Conditions for an energy difference from 2-RDM bounds: 6 electrons in 6 orbitals of the molecule B=C=NC with its N–C4 bond stretched to 2.90 Å

The molecule C₂H₄BN (SMILES B=C=NC, with its heavy atoms numbered from the left), with its N–C4 bond stretched from 1.43 to 2.90 Å. Its heavy atoms lie in the xy plane. Bond lengths in Å: B–C2 1.37; C2–N 1.24. We keep 6 electrons in 6 atom-centred combinations of RHF/6-31G orbitals, and freeze the other 22. They are 1 = p(C2), 2 = p(N), 3 = p(C4), 4 = pz(C2), 5 = pz(N), 6 = p(B).

H = Σ h_pq E_pq + ½ Σ (pq|rs)(E_pq E_rs − δ_qr E_ps), where E_pq = a_p†a_q + b_p†b_q, and a and b annihilate up and down electrons. Our bounds are for this finite model, defined by these rounded integrals, with h_pq = h_qp, (pq|rs) = (qp|rs) = (rs|pq) and all others zero. All energies are in millihartree.
h11 = −2094, h22 = −2190, h33 = −1227, h44 = −2106, h55 = −2166, h66 = −1373, h12 = −157, h13 = −5, h16 = −123, h23 = 13, h26 = 8, h36 = −2, h45 = −129
(11|11) = 652, (11|22) = 354, (11|33) = 155, (11|44) = 567, (11|55) = 351, (11|66) = 310, (22|22) = 716, (22|33) = 225, (22|44) = 340, (22|55) = 642, (22|66) = 187, (33|33) = 580, (33|44) = 152, (33|55) = 203, (33|66) = 116, (44|44) = 617, (44|55) = 353, (44|66) = 304, (55|55) = 717, (55|66) = 196, (66|66) = 486
(12|12) = 5, (14|14) = 33, (15|15) = 1, (16|16) = 5, (23|23) = 4, (24|24) = 1, (25|25) = 37, (26|26) = 1, (36|36) = 1, (45|45) = 6, (46|46) = 2, (56|56) = 1
(11|12) = −7, (11|13) = 1, (11|16) = −10, (11|23) = 4, (11|26) = 3, (11|45) = −17, (22|12) = −8, (22|13) = −2, (22|16) = −8, (22|23) = 19, (22|26) = 11, (22|36) = 2, (22|45) = −25, (33|13) = −4, (33|16) = 1, (33|23) = 10, (33|26) = −4, (33|36) = −9, (33|45) = −3, (44|12) = −6, (44|13) = 1, (44|16) = −8, (44|23) = 4, (44|26) = 3, (44|36) = −1, (44|45) = −17, (55|12) = −8, (55|13) = −1, (55|16) = −8, (55|23) = 17, (55|26) = 11, (55|36) = 1, (55|45) = −28, (66|12) = −5, (66|13) = 1, (66|16) = −3, (66|23) = 1, (66|26) = 5, (66|36) = −3, (66|45) = 1
(12|23) = −1, (12|26) = −1, (12|45) = 3, (14|15) = −1, (14|25) = 4, (14|46) = 1, (14|56) = 1, (15|24) = 1, (16|26) = −1, (16|45) = 1, (23|26) = 1, (23|36) = −1, (23|45) = −1, (24|25) = −1, (25|35) = 2, (25|56) = 1, (26|45) = −1, (46|56) = 1

Let Δ be the energy of the lowest doublet with 5 electrons less that of the lowest singlet with 6, which is an ionization energy within these orbitals. The difference of two lower bounds only estimates Δ. A rigorous window takes each lower bound against the other state's upper bound, so its width is the sum of the two gaps. Which conditions narrow it? The variational 2-RDM (two-electron reduced density matrix) lower bound, or bootstrap, is a semidefinite program. Its unknowns are the one- and two-body moments (expectation values), and it minimizes ⟨H⟩ under conditions that the true state meets. The moments that it finds, the minimizer, need not be those of any state. They can be taken real, and averaged over spin rotations and the changes of orbitals' signs that leave H unchanged. For an open shell, averaging over rotations makes the program smaller but the bound weaker. We start with the sum rules ⟨N⟩ = 6, ⟨E_pq N⟩ = 6⟨E_pq⟩ and ⟨S²⟩ = 0 for the singlet, or ⟨N⟩ = 5, ⟨E_pq N⟩ = 5⟨E_pq⟩ and ⟨S²⟩ = ¾ for the doublet, and with ⟨O†O⟩ ≥ 0 for every O that removes two electrons (the P condition), adds two (Q) or moves one (G). At each step we try further conditions, going on to larger ones, up to a limit, if none gains much. We shortlist them by their results, and from that list keep for both states the cheapest that narrows the window at least half as much as the best. Where a cost differs between the states we give the larger.

For orbital 1, say, α1 = a1†a1, β1 = b1†b1, α1′ = 1 − α1, n1 = E11, m1 = 2 − n1, q1 = n1 − 1, S1 is its spin, and s1 and d1 project on single and double occupation. Numbers are computed in floating point unless they are called proved. Proved bounds are rounded outwards. Unproved energies and gains can be off by 1 in their last digit, as we round them so that they add up. Working uses the printed numbers, an expectation value given without working uses the unrounded moments, and a 0 may be a small number rounded.

The upper bounds come from trial states. Their main configurations are given as the number of electrons in each orbital, with their weights rounded down.
With 6 electrons, the lowest singlet eigenvector is at −7349.517, with 111111 34.5%, 111201 8.6%, 021111 8.3%, 111021 7.8%, 211110 7.3%, 021201 6.0%.
With 5 electrons, the lowest doublet eigenvector is at −7055.569, with 111110 31.5%, 201110 10.7%, 111200 10.4%, 011111 6.5%, 111020 5.5%, 201020 5.1%.
They put Δ at 293.948.

Step 1. P, Q and G leave gaps of 10.899 and 7.673. So the difference of the two lower bounds has an error of +3.226, and the window on Δ has width 18.572.

We look at the singlet. We show a few of the moments, rounded, in units of 10⁻⁴. We mostly pick ones that differ a lot from the trial state's, or that a test below depends on.
moment | meaning | trial state | minimizer
S1·S4 | spin correlation of p(C2) and pz(C2) | 240 | 329
S1·S6 | spin correlation of p(C2) and p(B) | −2193 | −2649
S3·S4 | spin correlation of p(C4) and pz(C2) | 269 | 130
S4·S5 | spin correlation of pz(C2) and pz(N) | −4778 | −4820
S4·S6 | spin correlation of pz(C2) and p(B) | −185 | −4
E61 | an electron from p(C2) to p(B) | 5783 | 5953
E41E65 | electrons from p(C2) to pz(C2) and from pz(N) to p(B) | −2681 | −3015
Against the trial state, the minimizer changes the terms of H that move no electrons by −15.34. Among the others, it saves most on moving an electron from p(C2) to p(B) (−5.34).

To find the numbered tests, we scan thousands of simple inequalities at the minimizer, and pick a few that it breaks, favouring short ones with a large estimated gain.

(1) An odd number of electrons in p(C4), pz(C2) and pz(N) leaves a net spin. With Y = q3 − q4 − q5 and T = S3 + S4 + S5, Y + 2Tz is odd, so its square is at least 1, and averaging over rotations gives 3Y² + 4T² ≥ 3.
⟨Y²⟩ = ⟨3 − s3 − s4 − s5 − 2 q3q4 − 2 q3q5 + 2 q4q5⟩ = 30000 − 9486 − 6468 − 6467 − 2(−38) − 2(41) + 2(−3528) = 517
⟨T²⟩ = ⟨¾ s3 + ¾ s4 + ¾ s5 + 2 S3·S4 + 2 S3·S5 + 2 S4·S5⟩ = ¾(9486) + ¾(6468) + ¾(6467) + 2(130) + 2(−274) + 2(−4820) ≈ 6888
⟨3Y² + 4T² − 3⟩ = 3(517) + 4(6888) − 30000 = −897, which is impossible. The trial state gives 233.

Erdahl's T2 condition is ⟨O†O + OO†⟩ ≥ 0 for any sum O of products of a creator followed by two annihilators. The three-body terms cancel.
(2) This tests the amplitude for moving two electrons from p(C2) and pz(N) to pz(C2) and p(B) with the T2 operators u = E14a5, v = E15a4 and w = E65a5, writing (u,v) for ⟨u†v + vu†⟩.
(u,u) = ⟨½ − ½ q1q4 − ½ q1q5 + ½ q4q5 − 2 S1·S4⟩ = 2578
(v,v) = ⟨½ − ½ q1q4 − ½ q1q5 + ½ q4q5 − 2 S1·S5⟩ = 3823
(w,w) = ⟨½ − ½ s5 − ½ q5q6⟩ = 1685
(u,v) = ⟨−¼ + ¼ q1q4 + ¼ q1q5 − ¼ q4q5 + S1·S4 + S1·S5 − S4·S5⟩ = 3237
(u,w) = ⟨½ E41E65⟩ = −1508
(v,w) = ⟨−½ E41E65 − ½ E61E45⟩ = −1463
For O = 4u − 3v + w, (O,O) = 16(2578) + 9(3823) + 1685 − 24(3237) + 8(−1508) − 6(−1463) = −3634, which is impossible. The trial state gives 1639. Mixing in 3634/5273 ≈ 69% of the trial state would repair it, so alone it can close at most that much of the gap.

We look at the doublet.
moment | meaning | trial state | minimizer
S2·S3 | spin correlation of p(N) and p(C4) | −326 | −1037
S3·S5 | spin correlation of p(C4) and pz(N) | −39 | 391
S4·S5 | spin correlation of pz(C2) and pz(N) | −4742 | −4837
E32 | an electron from p(N) to p(C4) | −2250 | −2811
E61 | an electron from p(C2) to p(B) | 4448 | 4590
Against the trial state, the minimizer changes the terms of H that move no electrons by −8.78. Among the others, it saves most on moving an electron from p(N) to p(C4) (−5.28), then an electron from p(C2) to p(B) (−4.54).

(3) This tests the spins and occupations of p(N), pz(C2) and pz(N) with the T2 operators u = b5†a4a5, v = b2†a2a4 and w = b3†a3a4.
(u,u) = ⟨α4α5β5′ + α4′α5′β5⟩ = ⟨½ s5 + ⅔ S4·S5⟩ = ½(6489) + ⅔(−4837) ≈ 19.8
(v,v) = ⟨α2β2′α4 + α2′β2α4′⟩ = ⟨½ s2 + ⅔ S2·S4⟩ = ½(6422) + ⅔(−357) = 2973
(w,w) = ⟨α3β3′α4 + α3′β3α4′⟩ = ⟨½ s3 + ⅔ S3·S4⟩ = ½(8701) + ⅔(−313) ≈ 4142
(u,v) = ⟨a2†b5†b2a5⟩ = ⟨−⅔ S2·S5⟩ = −⅔(341) ≈ −227
(u,w) = ⟨a3†b5†b3a5⟩ = ⟨−⅔ S3·S5⟩ = −⅔(391) ≈ −261
(v,w) = ⟨−a2†b3†b2a3⟩ = ⟨⅔ S2·S3⟩ = ⅔(−1037) ≈ −691
For O = 19u + 2v + w, (O,O) = 361(19.8) + 4(2973) + 4142 + 76(−227) + 38(−261) + 4(−691) ≈ −6752, which is impossible. The trial state gives 9215. So alone it can close at most 6752/15967 ≈ 42% of the gap.

T1 is like T2, but for products of three annihilators. T2′ extends T2 by letting each of its two squares add its own single annihilators, on any of the same orbitals, to O. Three sets in braces give the orbitals for each of O's three factors. Doublet or quartet limits O to that spin. We can ask that a few orbitals have a positive reduced density matrix, with only the electron numbers and spins that the other orbitals can complete. Its higher moments are new unknowns, shared with any other condition on those orbitals.
A condition's cost is its number of Lagrange multipliers: one for an equation or inequality, and r(r + 1)/2 for each spin block with r rows, which makes 2034 for P, Q and G. Its gain is the rise in the bound when we add it and solve again.
To search for good orbitals for a type of condition, we estimate the gains of many choices for one state, solve with up to three of the most promising, and list the best for that state. Other candidates may just take the orbitals of a numbered test. In all we solve with 16 conditions, and list 10.
condition | cost | singlet's gain | doublet's gain | error | width
(2) alone | 1 | 0.325 | 0.000 | +2.901 | 18.247
(3) alone | 1 | 0.000 | 0.042 | +3.268 | 18.530
(2) with any coefficients | 6 | 0.359 | 0.000 | +2.867 | 18.213
(3) with any coefficients | 6 | 0.038 | 0.046 | +3.234 | 18.488
T2′ on {1,3}†{4}{5} | 81 | 0.470 | 0.048 | +2.804 | 18.054
density matrix of {3,4,5} | 105 | 0.451 | 0.046 | +2.821 | 18.075
density matrix of {1,2,6} | 105 | 2.068 | 0.590 | +1.748 | 15.914
T1 on {1,3}{1,6}{2,3,6} | 130 | 1.732 | 0.401 | +1.895 | 16.439
doublet T2 on {4,5}†{1,2,6}{1,2,6} | 171 | 1.652 | 0.394 | +1.968 | 16.526
T2′ on {1,6}†{1,3}{3,6} | 231 | 0.430 | 0.000 | +2.796 | 18.142
We keep the density matrix of {1,2,6}, and the gaps become 8.831 and 7.083.

Step 2. The singlet has the larger gap.
moment | meaning | trial state | minimizer
S1·S4 | spin correlation of p(C2) and pz(C2) | 240 | 427
S1·S5 | spin correlation of p(C2) and pz(N) | −263 | −484
S2·S5 | spin correlation of p(N) and pz(N) | 328 | 492
S4·S5 | spin correlation of pz(C2) and pz(N) | −4778 | −4854
E61 | an electron from p(C2) to p(B) | 5783 | 5872

The negative eigenvalues of the whole T1 matrix, over spin orbitals, add up to −3388 in those units, with most weight on products of the orbitals 156 (6%), 456 (5%), 145 (5%) and 234 (5%). Those of T2 add up to −14580, led by 2†45 (2%), 4†45 (2%), 5†45 (2%) and 6†36 (2%).

(4) This tests the amplitude for moving a pair from p(N) to pz(N) with the T2 operators u = a2†a4a5, v = b2†b4a5 and w = b5†b2a4.
(u,u) = ⟨α2′α4α5 + α2α4′α5′⟩ = ⟨¼ − ¼ q2q4 − ¼ q2q5 + ¼ q4q5 − ⅓ S2·S4 − ⅓ S2·S5 + ⅓ S4·S5⟩ = 28
(v,v) = ⟨β2′β4α5 + β2β4′α5′⟩ = ⟨¼ − ¼ q2q4 − ¼ q2q5 + ¼ q4q5 − ⅓ S2·S4 + ⅓ S2·S5 − ⅓ S4·S5⟩ = 3593
(w,w) = ⟨β2α4β5′ + β2′α4′β5⟩ = ⟨¼ + ¼ q2q4 − ¼ q2q5 − ¼ q4q5 − ⅓ S2·S4 − ⅓ S2·S5 + ⅓ S4·S5⟩ = 2310
(u,v) = ⟨a2†b4†b2a4⟩ = ⟨−⅔ S2·S4⟩ = 367
(u,w) = ⟨−a5†b5†b2a2⟩ = ⟨−½ E52²⟩ = 210
(v,w) = 0
For O = 9u − v − w, (O,O) = 81(28) + 3593 + 2310 − 18(367) − 18(210) + 2(0) = −2215, which is impossible. The trial state gives 2361.

(5) An odd number of electrons in pz(C2), pz(N) and p(B) leaves a net spin. With Y = q4 + q5 + q6 and T = S4 + S5 − S6, Y + 2Tz is odd, so 3Y² + 4T² ≥ 3.
⟨Y²⟩ = ⟨3 − s4 − s5 − s6 + 2 q4q5 + 2 q4q6 + 2 q5q6⟩ = 30000 − 6501 − 6517 − 7733 + 2(−3486) + 2(−166) + 2(164) = 2273
⟨T²⟩ = ⟨¾ s4 + ¾ s5 + ¾ s6 + 2 S4·S5 − 2 S4·S6 − 2 S5·S6⟩ = ¾(6501) + ¾(6517) + ¾(7733) + 2(−4854) − 2(−162) − 2(253) ≈ 5673
⟨3Y² + 4T² − 3⟩ = 3(2273) + 4(5673) − 30000 = −489, which is impossible. The trial state gives 386. So alone it can close at most 489/875 ≈ 56% of the gap.

Braces limit O to some orbitals.
We solve with 27 conditions, and list 11. From a long list like this one we also drop some at random, but never the best of all for that state.
condition | cost | singlet's gain | doublet's gain | error | width
(5) alone | 1 | 0.099 | 0.000 | +1.649 | 15.815
(4) with any coefficients | 6 | 0.473 | 0.029 | +1.304 | 15.412
T2 on {1,2,6}†{5}{4,5} | 51 | 0.816 | 0.141 | +1.073 | 14.957
T1 on {1,2}{1,3}{3,6} | 88 | 0.791 | 0.189 | +1.146 | 14.934
density matrix of {2,4,5} | 105 | 1.479 | 0.450 | +0.719 | 13.985
density matrix of {1,2,3} | 105 | 0.662 | 0.527 | +1.613 | 14.725
T1 on {1,2,4,5} | 220 | 1.370 | 0.354 | +0.732 | 14.190
T2′ on {2,5,6}†{4}{2,5} | 231 | 0.896 | 0.072 | +0.924 | 14.946
doublet T2 on {4,5}†{1,6}{1,2,3,6} | 300 | 1.319 | 0.388 | +0.817 | 14.207
doublet T2 on {4,5}†{1,2,3,6}{1,2,3,6} | 528 | 2.708 | 0.994 | +0.034 | 12.212
T2′ on {4,5}†{1,6}{1,2,3,6} | 721 | 1.322 | 0.403 | +0.829 | 14.189
We keep the density matrix of {2,4,5}, and the gaps become 7.352 and 6.633.

Step 3. The singlet has the larger gap.
moment | meaning | trial state | minimizer
S1·S5 | spin correlation of p(C2) and pz(N) | −263 | −513
S1·S6 | spin correlation of p(C2) and p(B) | −2193 | −2366
S3·S4 | spin correlation of p(C4) and pz(C2) | 269 | 70
E32 | an electron from p(N) to p(C4) | −3050 | −3233
E21E32 | electrons from p(C2) to p(N) and from p(N) to p(C4) | −2353 | −2793

(6) This tests the amplitude for moving an electron from p(C2) to p(C4) with the T2 operators u = b3†a1a6, v = b2†a2a6 and w = b1†a1a6.
(u,u) = ⟨α1β3′α6 + α1′β3α6′⟩ = ⟨¼ − ¼ q1q3 + ¼ q1q6 − ¼ q3q6 + ⅓ S1·S3 + ⅓ S1·S6 + ⅓ S3·S6⟩ = 102
(v,v) = ⟨α2β2′α6 + α2′β2α6′⟩ = ⟨½ s2 + ⅔ S2·S6⟩ = 4204
(w,w) = ⟨α1β1′α6 + α1′β1α6′⟩ = ⟨½ s1 + ⅔ S1·S6⟩ = 1494
(u,v) = ⟨−a2†b3†b2a1⟩ = ⟨−⅙ E31 − ⅙ E31q2 − ⅓ E21E32⟩ = 648
(u,w) = ⟨b3†b1 − b3†b1α1 − b3†b1α6⟩ = ⟨−⅓ E31 + ½ E31m1 − ⅓ E31q6 − ⅙ E61E36⟩ = −201
(v,w) = ⟨−a1†b2†b1a2⟩ = ⟨⅔ S1·S2⟩ = −2020
For O = 17u − 4v − 3w, (O,O) = 289(102) + 16(4204) + 9(1494) − 136(648) − 102(−201) + 24(−2020) = −5918, which is impossible. The trial state gives 2554. So alone it can close at most 5918/8472 ≈ 70% of the gap.

We solve with 20 conditions, and list 10.
condition | cost | singlet's gain | doublet's gain | error | width
(6) alone | 1 | 0.122 | 0.000 | +0.597 | 13.863
T2 on {1,2,3}†{6}{1,2} | 99 | 0.133 | 0.000 | +0.586 | 13.852
density matrix of {1,2,3} | 105 | 0.750 | 0.476 | +0.445 | 12.759
density matrices of {1,2,3}, {1,4,5} and {2,3,6} | 315 | 1.563 | 1.037 | +0.193 | 11.385
density matrices of {1,2,3}, {1,3,6} and {3,4,5} | 315 | 1.009 | 1.364 | +1.074 | 11.612
T2′ on {1,2,3,6}†{1,3}{2,3} | 744 | 0.526 | 0.404 | +0.597 | 13.055
T2 on {1,2,3,4,6}†{1,4}{4,5} | 750 | 0.830 | 0.242 | +0.131 | 12.913
density matrix of {1,2,4,6} | 860 | 4.020 | 1.952 | −1.349 | 8.013
T1 on {1,2,4,5,6} | 875 | 1.632 | 1.052 | +0.139 | 11.301
T2′ on {1,2,3,4,5,6}†{4}{1,2,4,5} | 1656 | 1.051 | 0.532 | +0.200 | 12.402
We keep the density matrix of {1,2,4,6}, and the gaps become 3.332 and 4.681. The window is narrower, but the two errors cancel less well than before.

Step 4. The doublet has the larger gap.
moment | meaning | trial state | minimizer
q3n6 | excess electrons in p(C4) times electrons in p(B) | −607 | −764
S1·S3 | spin correlation of p(C2) and p(C4) | 180 | 461
S2·S3 | spin correlation of p(N) and p(C4) | −326 | −988
E32 | an electron from p(N) to p(C4) | −2250 | −2731
E61 | an electron from p(C2) to p(B) | 4448 | 4502

(7) An odd number of electrons in p(C2), p(N), p(C4) and p(B) leaves a net spin. With Y = q1 + q2 + q3 + n6 and T = S1 + S2 + S3 + S6, Y + 2Tz is odd, so 3Y² + 4T² ≥ 3.
⟨Y²⟩ = ⟨3 + n6 − s1 − s2 − s3 + 2 d6 + 2 q1q2 + 2 q1q3 + 2 q1n6 + 2 q2q3 + 2 q2n6 + 2 q3n6⟩ = 47
⟨T²⟩ = ⟨¾ s1 + ¾ s2 + ¾ s3 + ¾ s6 + 2 S1·S2 + 2 S1·S3 + 2 S1·S6 + 2 S2·S3 + 2 S2·S6 + 2 S3·S6⟩ = 7091
⟨3Y² + 4T² − 3⟩ = 3(47) + 4(7091) − 30000 = −1495, which is impossible. The trial state gives 383. So alone it can close at most 1495/1878 ≈ 80% of the gap.

We solve with 15 conditions, and list 7.
condition | cost | singlet's gain | doublet's gain | error | width
(7) alone | 1 | 0.000 | 0.103 | −1.246 | 7.910
density matrix of {1,2,3} | 105 | 0.503 | 0.439 | −1.413 | 7.071
doublet T2 on {1,2,3,6}†{4,5}{4,5} | 136 | 0.238 | 0.492 | −1.095 | 7.283
T2′ on {1,2,3,6}†{4,5}{4,5} | 416 | 0.248 | 0.512 | −1.085 | 7.253
density matrix of {1,2,3,6} | 860 | 1.051 | 1.654 | −0.746 | 5.308
doublet T2 on {1,2,3,4,5,6}†{5}{1,2,4,5,6} | 1485 | 0.242 | 0.415 | −1.176 | 7.356
T1 on {1,2,5}{1,2,3,4}{2,3,4,5,6} | 1901 | 0.785 | 1.408 | −0.726 | 5.820
We keep the density matrix of {1,2,3,6}, and the gaps become 2.281 and 3.027.

Step 5. The doublet has the larger gap.
moment | meaning | trial state | minimizer
S2·S3 | spin correlation of p(N) and p(C4) | −326 | −540
S3·S4 | spin correlation of p(C4) and pz(C2) | 38 | 236
S3·S5 | spin correlation of p(C4) and pz(N) | −39 | −209
E32 | an electron from p(N) to p(C4) | −2250 | −2430
E61 | an electron from p(C2) to p(B) | 4448 | 4481

We solve with 7 conditions, and list 5.
condition | cost | singlet's gain | doublet's gain | error | width
density matrices of {1,2,5}, {1,4,5}, {3,4,5} and {4,5,6} | 420 | 0.178 | 0.349 | −0.575 | 4.781
T1 on {1,2,4}{1,4,5,6}{2,4,5,6} | 796 | 0.202 | 0.359 | −0.589 | 4.747
doublet T2 on {1,2,4,5,6}†{4,5}{2,4,5} | 820 | 0.165 | 0.297 | −0.614 | 4.846
density matrix of {1,4,5,6} | 860 | 0.872 | 1.303 | −0.315 | 3.133
T2′ on {1,2,4,5}†{4,5}{1,2,4,5} | 1806 | 0.394 | 0.410 | −0.730 | 4.504
We keep the density matrix of {1,4,5,6}, and the gaps become 1.409 and 1.724.

Step 6. The doublet has the larger gap.
moment | meaning | trial state | minimizer
q3q5 | excess electrons in p(C4) times excess electrons in pz(N) | 40 | 67
S3·S4 | spin correlation of p(C4) and pz(C2) | 38 | 331
S3·S5 | spin correlation of p(C4) and pz(N) | −39 | −283
E32 | an electron from p(N) to p(C4) | −2250 | −2408
E61 | an electron from p(C2) to p(B) | 4448 | 4472

(8) This tests the spins and occupations of p(C4), pz(C2) and pz(N) with the T2 operators u = a3†a4a5, v = b3†a4b5 and w = b3†b4a5.
(u,u) = ⟨α3′α4α5 + α3α4′α5′⟩ = ⟨¼ − ¼ q3q4 − ¼ q3q5 + ¼ q4q5 − ⅓ S3·S4 − ⅓ S3·S5 + ⅓ S4·S5⟩ = 5
(v,v) = ⟨β3′α4β5 + β3α4′β5′⟩ = ⟨¼ − ¼ q3q4 − ¼ q3q5 + ¼ q4q5 + ⅓ S3·S4 − ⅓ S3·S5 − ⅓ S4·S5⟩ = 3391
(w,w) = ⟨β3′β4α5 + β3β4′α5′⟩ = ⟨¼ − ¼ q3q4 − ¼ q3q5 + ¼ q4q5 − ⅓ S3·S4 + ⅓ S3·S5 − ⅓ S4·S5⟩ = 2982
(u,v) = ⟨a3†b5†b3a5⟩ = ⟨−⅔ S3·S5⟩ = 189
(u,w) = ⟨a3†b4†b3a4⟩ = ⟨−⅔ S3·S4⟩ = −221
(v,w) = ⟨−a4†b5†b4a5⟩ = ⟨⅔ S4·S5⟩ = −3166
For O = 2u + v + w, (O,O) = 4(5) + 3391 + 2982 + 4(189) + 4(−221) + 2(−3166) = −67, which is impossible. The trial state gives 100.

We solve with 19 conditions, and list 10.
condition | cost | singlet's gain | doublet's gain | error | width
T2 on {3}†{4}{5} | 4 | 0.000 | 0.068 | −0.247 | 3.065
density matrix of {3,4,5} | 105 | 0.004 | 0.111 | −0.208 | 3.018
doublet T2 on {2,3,4,5}†{2,5}{4,5} | 406 | 0.010 | 0.108 | −0.217 | 3.015
density matrix of {1,2,3,5} | 860 | 0.530 | 0.664 | −0.181 | 1.939
T2′ on {1,2,3,5,6}†{2,4,5}{2,4,5} | 1773 | 0.066 | 0.149 | −0.232 | 2.918
doublet T2 on {1,2,3,4,5}†{4,5}{1,2,4,5} | 1830 | 0.063 | 0.156 | −0.222 | 2.914
T1 on {2,4,5}{1,2,5,6}{1,3,4,5,6} | 1901 | 0.210 | 0.301 | −0.224 | 2.622
all of T1 | 2695 | 0.313 | 0.394 | −0.234 | 2.426
quartet T2 | 4095 | 0.139 | 0.453 | −0.001 | 2.541
T2 on {1,2,3,4}†{1,2,4,6}{2,3,4,5} | 7706 | 0.051 | 0.312 | −0.054 | 2.770
We keep the density matrix of {1,2,3,5}, and the gaps become 0.879 and 1.060.

For comparison, P, Q and G would leave 3.575 and 4.465 with all of T1 at a cost of 2695, or 1.065 and 1.283 with all of T2′ at a cost of 30201.

For the member of the multiplet with Sz = S, which S₊ annihilates, instead of the average over rotations, P, Q and G alone would cost 5772 and leave an energy gap of 5.069 for the doublet.

For the conditions that we kept, the Lagrange multipliers write H as a constant plus terms with nonnegative expectation values (a sum-of-squares certificate, too long to print). Rounding them and the trial states, checking in exact arithmetic and rounding the result outwards proves −7350.397 ≤ E(singlet) ≤ −7349.517 and −7056.630 ≤ E(doublet) ≤ −7055.569.
So 292.887 ≤ Δ ≤ 294.828.